# A lower bound from local energies: one C–C σ bond and two C–O π bonds of pyruvic acid with its O3–C2–C4–O5 dihedral at 150°

Pyruvic acid (C₃H₄O₃, SMILES CC(=O)C(=O)O, with its heavy atoms numbered from the left), turned about its C2–C4 bond so that the dihedral O3–C2–C4–O5 is 150° (from 143°). Bond lengths in Å: C2–O3, C4–O5 1.20; C2–C4 1.54. We keep 6 electrons in 6 atom-centred combinations of RHF/6-31G orbitals, and freeze the other 40. They are 1 = sp(C2→C4), 2 = sp(C4→C2), 3 = p(C4), 4 = p(O5), 5 = p(C2), 6 = p(O3). Only the Coulomb integrals (pp|qq) and the larger exchange integrals (pq|pq) are kept, and the mean field of the others is included in h. Off-diagonal elements of h that are smaller than 20 millihartree are dropped.

H = Σ h_pq E_pq + ½ Σ (pq|rs) (E_pq E_rs − δ_qr E_ps), where E_pq = a†_p↑ a_q↑ + a†_p↓ a_q↓. It is defined by these rounded integrals, in units of 5 millihartree, with h_pq = h_qp and (pq|rs) = (qp|rs) = (rs|pq). Any others are zero.
h11 = −492, h22 = −503, h33 = −437, h44 = −412, h55 = −440, h66 = −403, h12 = −92, h34 = −37, h35 = −18, h56 = −37
(11|11) = 159, (11|22) = 99, (11|33) = 74, (11|44) = 49, (11|55) = 125, (11|66) = 71, (22|22) = 163, (22|33) = 124, (22|44) = 69, (22|55) = 75, (22|66) = 50, (33|33) = 127, (33|44) = 73, (33|55) = 60, (33|66) = 42, (44|44) = 160, (44|55) = 42, (44|66) = 30, (55|55) = 130, (55|66) = 74, (66|66) = 163
(15|15) = 13, (23|23) = 15

Proved bounds are rounded outwards, and the gaps between them come from the printed numbers. Means, estimates and other approximate numbers below are rounded one at a time, so a list of them can miss its exact total in the last digit, and one that shows as zero may just be small. The bounds and gains that are used to compare choices come from unrounded coefficients, so a proof with rounded ones can differ from them. Choices that are combined are tuned again together, so their gains do not simply add.

The aim is to bound the lowest energy E with three up and three down electrons from below, using only a guess at the sizes of the ground state's amplitudes.

## A trial state

For an upper bound use a Gutzwiller state ψ. Start from the determinant with these molecular orbitals, given as unnormalized combinations of orbitals 1 to 6:
two electrons in each of (47, 50, 0, 0, 0, 0), (0, 0, 21, 50, 2, −2) and (0, 0, 3, −1, 23, 50)
Expand it in occupations of the original orbitals, and multiply each term by g_p for every doubly occupied p, with g = (0.85, 0.85, 0.95, 0.45, 0.95, 0.45).
Let z1 be the number of electrons in orbital 1 minus one, m1 its up electrons minus its down electrons, and so on. Summing exactly over the determinants of ψ gives, after rounding,
⟨z⟩ ≈ (−0.05, 0.05, −0.30, 0.30, −0.25, 0.24)
⟨z²⟩ ≈ (0.42, 0.42, 0.40, 0.40, 0.37, 0.37)
The off-diagonal elements of h contribute −317.10 to its energy and the rest of H −1593.13, both rounded up, so E ≤ −1910.23.

## One square for each pair of determinants

Choose any positive number u_I for each determinant I. If H connects I and J by the element t, take the vector v = u_J |I⟩ ± u_I |J⟩, with the sign of t. The nonnegative operator |t| v v†/(u_I u_J) has that same element, and has |t| u_J/u_I and |t| u_I/u_J on its diagonal. Subtracting one of these for every such pair leaves a diagonal operator, with the values
e_I = H_II − Σ_J |H_IJ| u_J/u_I, summed over J ≠ I.
So E is at least the lowest of these local energies, which is Barta's inequality. The off-diagonal elements of H are the h_pq, for an electron that moves between p and q, and the exchange integrals (pq|pq), for two opposite spins that change places or a pair that moves. Measure the local energies from −1658, the lowest H_II, and write a determinant by what each orbital holds.

Taking every u = 1 gives Gershgorin's bound.

The lowest local energies are those of these determinants, and of any with the same sum:
|↑↓↓↑↑↓⟩: 0 − 2·92 − 4·37 − 2·18 = −368
|↑↓02↑↓⟩: 17 − 2·92 − 4·37 − 18 = −333
|↑↓↑↓↓↑⟩: 28 − 2·92 − 4·37 − 2·18 − 15 − 13 = −368
So E ≥ −1658 − 368 = −2026. The mean local energy, weighted by u², is about −94.28.
That mean is the energy of u itself when the signs are ignored, so no choice of u can give a bound above it.

## Improving the guess

Raising u for a determinant raises its own local energy and lowers its neighbours'. So u should grow where the local energy is lowest. Take u to be a product of factors g^f, like a Jastrow factor, where each f is a simple function of the occupations. These are the families to try:
- each orbital's charge: z1, z2, z3, z4, z5, z6
- Gutzwiller factors: z1², z2², z3², z4², z5², z6²
- spins across the strong hops: m1 m2, m3 m4, m5 m6
- charges across the strong hops: z1 z2, z3 z4, z5 z6
- both ends of a strong hop charged: z1² z2², z3² z4², z5² z6²
- other pairs of charges: z1 z3, z1 z5, z1 z6, z2 z3, z2 z4, z2 z5
- other coupled spins: m1 m5, m2 m3, m3 m5
A family is promising if it accounts for much of the variation in the local energy. So each round shows the share of its variance, weighted by u², that a least-squares fit gains from the family. But the bound depends only on the lowest local energies, so a family helps only if it tells those determinants from their neighbours. The last column is the lowest local energy with that family added, when all the g are tuned to make it highest (computed, not proved). We take the best by that column, for up to four rounds. After each choice we tune the g with a preference for values near 1, round them, and then adjust them in steps of 0.01 to raise the bound. That preference, as well as the rounding, can leave the bound below the value in the table.

## Round 1

| family | share of the variance | lowest local energy |
| --- | --- | --- |
| each orbital's charge | 17% | −368.0 |
| Gutzwiller factors | 23% | −319.6 |
| spins across the strong hops | 27% | −316.9 |
| charges across the strong hops | 24% | −329.1 |
| both ends of a strong hop charged | 7% | −324.4 |
| other pairs of charges | 14% | −368.0 |
| other coupled spins | 2% | −349.3 |

Take spins across the strong hops. Tuning, rounding and adjusting the g gives
u = 0.94^(m1 m2) · 0.85^(m3 m4) · 0.77^(m5 m6)

The lowest local energies are those of these determinants, and of any with the same sum, where the ratios are shown rounded:
|↑↓↓↑↑↓⟩: 0 − 184·0.9400 − 74·0.8500 − 74·0.7700 − 36·0.6545 ≈ −316.40
|↑↓↓↑02⟩: 30 − 184·0.9400 − 74·1.2987 − 92·0.8500 ≈ −317.26
|0202↑↓⟩: 52 − 184·1.064 − 74·1.176 − 92·0.770 − 15·1.000 ≈ −316.64
So E ≥ −1658 − 317.27 = −1975.27. The mean local energy, weighted by u², is about −112.91.

## Round 2

| family | share of the variance | lowest local energy |
| --- | --- | --- |
| each orbital's charge | 16% | −299.5 |
| Gutzwiller factors | 10% | −311.6 |
| charges across the strong hops | 30% | −301.4 |
| both ends of a strong hop charged | 3% | −308.5 |
| other pairs of charges | 12% | −298.8 |
| other coupled spins | 0% | −315.1 |

Take other pairs of charges. Tuning, rounding and adjusting the g gives
u = 0.85^(m1 m2) · 0.84^(m3 m4) · 0.78^(m5 m6) · 1.19^(z1 z3) · 1.47^(z1 z5) · 0.95^(z1 z6) · 1.41^(z2 z3) · 1.32^(z2 z4) · 1.65^(z2 z5)

The lowest local energies are those of these determinants, and of any with the same sum, where the ratios are shown rounded:
|↑↓02↑↓⟩: 17 − 74·1.1905 − 92·0.9469 − 92·0.7800 − 92·0.7630 ≈ −300.17
|0202↑↓⟩: 52 − 184·1.056 − 74·1.069 − 37·0.832 − 37·0.731 − 18·0.823 − 15·0.405 ≈ −300.13
|020202⟩: 104 − 184·1.126 − 74·1.367 − 74·1.069 − 15·1.103 ≈ −299.99
So E ≥ −1658 − 300.17 = −1958.17. The mean local energy, weighted by u², is about −122.66.

## Round 3

| family | share of the variance | lowest local energy |
| --- | --- | --- |
| each orbital's charge | 17% | −277.1 |
| Gutzwiller factors | 10% | −292.2 |
| charges across the strong hops | 25% | −288.0 |
| both ends of a strong hop charged | 5% | −290.8 |
| other coupled spins | 1% | −295.2 |

Take each orbital's charge. Tuning, rounding and adjusting the g gives
u = 0.84^(m1 m2) · 0.69^(m3 m4) · 0.68^(m5 m6) · 1.4^(z1 z3) · 1.31^(z1 z5) · 1.02^(z1 z6) · 1.34^(z2 z3) · 1.03^(z2 z4) · 1.37^(z2 z5) · 1.05^(z1) · 1.11^(z2) · 0.81^(z3) · 1.15^(z4) · 0.85^(z5) · 1.09^(z6)

The lowest local energies are those of these determinants, and of any with the same sum, where the ratios are shown rounded:
|↑↓↓↑↑↓⟩: 0 − 92·0.8880 − 92·0.7946 − 37·0.9796 − 37·0.8720 − 37·0.5303 − 37·0.4860 − 18·0.4924 − 18·0.4471 ≈ −277.82
|↑↓02↑↓⟩: 17 − 92·0.95559 − 74·1.02079 − 92·0.73839 − 37·0.87200 − 37·0.53028 − 18·0.64800 ≈ −277.93
|20↑↓02⟩: 88 − 184·1.1798 − 74·1.0751 − 37·0.9103 − 37·0.5230 − 18·0.6627 − 13·0.3356 ≈ −277.96
So E ≥ −1658 − 277.97 = −1935.97. The mean local energy, weighted by u², is about −155.51.

## Round 4

| family | share of the variance | lowest local energy |
| --- | --- | --- |
| Gutzwiller factors | 9% | −274.3 |
| charges across the strong hops | 35% | −270.5 |
| both ends of a strong hop charged | 5% | −271.3 |
| other coupled spins | 1% | −270.8 |

Take charges across the strong hops. Tuning, rounding and adjusting the g gives
u = 0.56^(m1 m2) · 0.55^(m3 m4) · 0.56^(m5 m6) · 1.21^(z1 z3) · 1.03^(z1 z5) · 0.99^(z1 z6) · 1.1^(z2 z3) · 0.98^(z2 z4) · 1.1^(z2 z5) · 1.09^(z1) · 1.14^(z2) · 0.79^(z3) · 1.15^(z4) · 0.81^(z5) · 1.06^(z6) · 0.67^(z1 z2) · 0.8^(z3 z4) · 0.83^(z5 z6)

The lowest local energies are those of these determinants, and of any with the same sum, where the ratios are shown rounded:
|↑↓↓↑↑↓⟩: 0 − 92·0.8742 − 92·0.7992 − 37·1.0008 − 37·0.8829 − 37·0.5156 − 37·0.4723 − 18·0.3158 − 18·0.3004 ≈ −271.29
|↑↓02↑↓⟩: 17 − 92·0.94235 − 74·0.99921 − 92·0.74134 − 37·0.88294 − 37·0.51557 − 18·0.43694 ≈ −271.45
|↑↓↑↑↓↓⟩: 28 − 92·0.8742 − 92·0.7992 − 18·3.3289 − 18·3.1666 − 15·1.0367 − 13·1.0000 ≈ −271.42
So E ≥ −1658 − 271.46 = −1929.46. The mean local energy, weighted by u², is about −209.81.

## Where the slack is

The bound is about 19.23 below the upper bound. In ψ the squares account for 5.30 of that, and local energies above the lowest for 13.92. Rounding accounts for the remaining 0.01. A perfect u would give about −1911.53 (computed, not proved), which is the lowest energy if every off-diagonal element of H is made negative. The rest of the way to E is the price of ignoring the signs, which can't all be favourable around every loop of moves.

## Result

So −1929.46 ≤ E ≤ −1910.23 is proved for this Hamiltonian. The window is 19.23 wide (about 96 millihartree). Diagonalizing in floating point gives E ≈ −1911.52, which isn't part of the proof.

# The same method for one C–C σ bond and two C–O π bonds of pyruvic acid with its O3–C2–C4–O5 dihedral at 90°

Pyruvic acid (C₃H₄O₃, SMILES CC(=O)C(=O)O, with its heavy atoms numbered from the left), turned about its C2–C4 bond so that the dihedral O3–C2–C4–O5 is 90° (from 143°). Bond lengths in Å: C2–O3, C4–O5 1.20; C2–C4 1.54. We keep 6 electrons in 6 atom-centred combinations of RHF/6-31G orbitals, and freeze the other 40. They are 1 = sp(C2→C4), 2 = sp(C4→C2), 3 = p(C4), 4 = p(O5), 5 = p(C2), 6 = p(O3). Only the Coulomb integrals (pp|qq) and the larger exchange integrals (pq|pq) are kept, and the mean field of the others is included in h.

H = Σ h_pq E_pq + ½ Σ (pq|rs) (E_pq E_rs − δ_qr E_ps), where E_pq = a†_p↑ a_q↑ + a†_p↓ a_q↓. It is defined by these rounded integrals, in units of 5 millihartree, with h_pq = h_qp and (pq|rs) = (qp|rs) = (rs|pq). Any others are zero.
h11 = −493, h22 = −503, h33 = −436, h44 = −415, h55 = −439, h66 = −408, h12 = −92, h34 = −37, h56 = −37
(11|11) = 160, (11|22) = 99, (11|33) = 74, (11|44) = 49, (11|55) = 125, (11|66) = 71, (22|22) = 163, (22|33) = 124, (22|44) = 69, (22|55) = 75, (22|66) = 51, (33|33) = 127, (33|44) = 73, (33|55) = 59, (33|66) = 43, (44|44) = 160, (44|55) = 42, (44|66) = 33, (55|55) = 130, (55|66) = 74, (66|66) = 162
(15|15) = 13, (23|23) = 15

The aim is to bound the lowest energy E with three up and three down electrons from below, using only a guess at the sizes of the ground state's amplitudes.

## A trial state

For an upper bound use a Gutzwiller state ψ. Start from the determinant with these molecular orbitals, given as unnormalized combinations of orbitals 1 to 6:
two electrons in each of (19, 20, 0, 0, 0, 0), (0, 0, 3, 5, 0, 0) and (0, 0, 0, 0, 7, 10)
Expand it in occupations of the original orbitals, and multiply each term by g_p for every doubly occupied p, with g = (0.85, 0.85, 0.65, 0.65, 0.65, 0.65).
Summing exactly over the determinants of ψ gives, after rounding,
⟨z⟩ ≈ (−0.04, 0.04, −0.31, 0.31, −0.21, 0.21)
⟨z²⟩ ≈ (0.42, 0.42, 0.40, 0.40, 0.35, 0.35)
The off-diagonal elements of h contribute −313.716 to its energy and the rest of H −1597.159, both rounded up, so E ≤ −1910.87.

## One square for each pair of determinants

The off-diagonal elements of H are the h_pq, for an electron that moves between p and q, and the exchange integrals (pq|pq), for two opposite spins that change places or a pair that moves. Measure the local energies from −1661, the lowest H_II, and write a determinant by what each orbital holds.

Taking every u = 1 gives Gershgorin's bound.

The lowest local energies are those of these determinants, and of any with the same sum:
|↑↓↓↑↑↓⟩: 0 − 2·92 − 4·37 = −332
|↑↓↑↓↑↓⟩: 15 − 2·92 − 4·37 − 15 = −332
|↑↓↑↓↓↑⟩: 28 − 2·92 − 4·37 − 15 − 13 = −332
So E ≥ −1661 − 332 = −1993. The mean local energy, weighted by u², is about −73.08.

## Improving the guess

Take u to be a product of factors g^f, like a Jastrow factor, where each f is a simple function of the occupations. These are the families to try:
- each orbital's charge: z1, z2, z3, z4, z5, z6
- Gutzwiller factors: z1², z2², z3², z4², z5², z6²
- spins across the strong hops: m1 m2, m3 m4, m5 m6
- charges across the strong hops: z1 z2, z3 z4, z5 z6
- both ends of a strong hop charged: z1² z2², z3² z4², z5² z6²
- other pairs of charges: z1 z3, z1 z5, z1 z6, z2 z3, z2 z4, z2 z5
- other coupled spins: m1 m5, m2 m3
The last column is the lowest local energy with that family added, when all the g are tuned to make it highest (computed, not proved).

## Round 1

| family | share of the variance | lowest local energy |
| --- | --- | --- |
| each orbital's charge | 17% | −332.0 |
| Gutzwiller factors | 22% | −300.6 |
| spins across the strong hops | 27% | −300.6 |
| charges across the strong hops | 24% | −302.3 |
| both ends of a strong hop charged | 6% | −300.6 |
| other pairs of charges | 13% | −332.0 |
| other coupled spins | 1% | −332.0 |

Take spins across the strong hops. Tuning, rounding and adjusting the g gives
u = 0.93^(m1 m2) · 0.92^(m3 m4) · 0.82^(m5 m6)

The lowest local energies are those of these determinants, and of any with the same sum, where the ratios are shown rounded:
|↑↓↓↑↑↓⟩: 0 − 184·0.93 − 74·0.92 − 74·0.82 ≈ −299.88
|↑↓↓↑02⟩: 29 − 184·0.9300 − 74·1.2195 − 74·0.9200 ≈ −300.44
|0202↑↓⟩: 53 − 184·1.07527 − 74·1.08696 − 74·0.82000 − 15·1.00000 ≈ −300.96
So E ≥ −1661 − 300.97 = −1961.97. The mean local energy, weighted by u², is about −87.57.

## Round 2

| family | share of the variance | lowest local energy |
| --- | --- | --- |
| each orbital's charge | 16% | −278.3 |
| Gutzwiller factors | 11% | −300.6 |
| charges across the strong hops | 28% | −294.4 |
| both ends of a strong hop charged | 3% | −300.6 |
| other pairs of charges | 11% | −284.5 |
| other coupled spins | 0% | −299.3 |

Take each orbital's charge. Tuning, rounding and adjusting the g gives
u = 0.9^(m1 m2) · 0.74^(m3 m4) · 0.72^(m5 m6) · 1.03^(z1) · 1.08^(z2) · 0.84^(z3) · 1.14^(z4) · 0.88^(z5) · 1.09^(z6)

The lowest local energies are those of these determinants, and of any with the same sum, where the ratios are shown rounded:
|0202↑↓⟩: 53 − 184·1.0597 − 74·0.9957 − 37·0.8918 − 37·0.5813 − 15·0.6049 ≈ −279.24
|20↑↓02⟩: 85 − 184·1.16505 − 74·1.12130 − 37·1.00429 − 37·0.54526 − 13·0.72995 ≈ −279.17
|202002⟩: 188 − 184·1.1650485 − 74·1.8339768 − 74·1.1213048 − 15·1.6530612 − 13·0.7299463 ≈ −279.34
So E ≥ −1661 − 279.35 = −1940.35. The mean local energy, weighted by u², is about −115.22.

## Round 3

| family | share of the variance | lowest local energy |
| --- | --- | --- |
| Gutzwiller factors | 6% | −278.3 |
| charges across the strong hops | 34% | −271.7 |
| both ends of a strong hop charged | 1% | −278.3 |
| other pairs of charges | 11% | −260.5 |
| other coupled spins | 0% | −274.7 |

Take other pairs of charges. Tuning, rounding and adjusting the g gives
u = 0.83^(m1 m2) · 0.69^(m3 m4) · 0.66^(m5 m6) · 1.17^(z1) · 1.22^(z2) · 0.75^(z3) · 1.19^(z4) · 0.75^(z5) · 1.06^(z6) · 1.26^(z1 z3) · 1.22^(z1 z5) · 1.09^(z1 z6) · 1.23^(z2 z3) · 1.06^(z2 z4) · 1.21^(z2 z5)

The lowest local energies are those of these determinants, and of any with the same sum, where the ratios are shown rounded:
|↑↓↓↑↑↓⟩: 0 − 92·0.86547 − 92·0.79598 − 37·1.09480 − 37·0.93280 − 37·0.46698 − 37·0.43487 ≈ −261.24
|02↑↓02⟩: 113 − 184·1.24911 − 74·1.15895 − 37·1.18879 − 37·0.40049 ≈ −261.40
|200220⟩: 255 − 184·1.47475 − 74·2.31501 − 74·0.99183 ≈ −261.06
So E ≥ −1661 − 261.41 = −1922.41. The mean local energy, weighted by u², is about −134.86.

## Round 4

| family | share of the variance | lowest local energy |
| --- | --- | --- |
| Gutzwiller factors | 6% | −260.2 |
| charges across the strong hops | 33% | −259.2 |
| both ends of a strong hop charged | 2% | −260.5 |
| other coupled spins | 1% | −255.7 |

Take other coupled spins. Tuning, rounding and adjusting the g gives
u = 0.85^(m1 m2) · 0.69^(m3 m4) · 0.67^(m5 m6) · 1.14^(z1) · 1.18^(z2) · 0.71^(z3) · 1.13^(z4) · 0.81^(z5) · 1.16^(z6) · 1.28^(z1 z3) · 1.15^(z1 z5) · 1.07^(z1 z6) · 1.28^(z2 z3) · 1.08^(z2 z4) · 1.16^(z2 z5) · 1.02^(m1 m5) · 1.02^(m2 m3)

The lowest local energies are those of these determinants, and of any with the same sum, where the ratios are shown rounded:
|↑↓↓↑↑↓⟩: 0 − 92·0.84566 − 92·0.78930 − 37·1.07664 − 37·0.94069 − 37·0.45867 − 37·0.42504 ≈ −257.75
|↑↓02↑↓⟩: 16 − 92·0.9316 − 92·0.7454 − 37·0.9407 − 37·0.9288 − 37·0.8928 − 37·0.4587 ≈ −257.46
|0202↑↓⟩: 53 − 92·1.0734 − 92·1.0318 − 74·0.8432 − 37·0.8890 − 37·0.5049 − 15·0.1894 ≈ −257.49
So E ≥ −1661 − 257.76 = −1918.76. The mean local energy, weighted by u², is about −134.95.

## Where the slack is

The bound is about 7.89 below the upper bound. In ψ the squares account for 3.31 of that, and local energies above the lowest for 4.57. Rounding accounts for the remaining 0.01. A perfect u would give about −1911.99 (computed, not proved), which is the lowest energy if every off-diagonal element of H is made negative. That is E itself, to these digits, so the fermions' signs cost nothing here.

## Result

So −1918.76 ≤ E ≤ −1910.87 is proved for this Hamiltonian. The window is 7.89 wide (about 39 millihartree). Diagonalizing in floating point gives E ≈ −1911.99, which isn't part of the proof.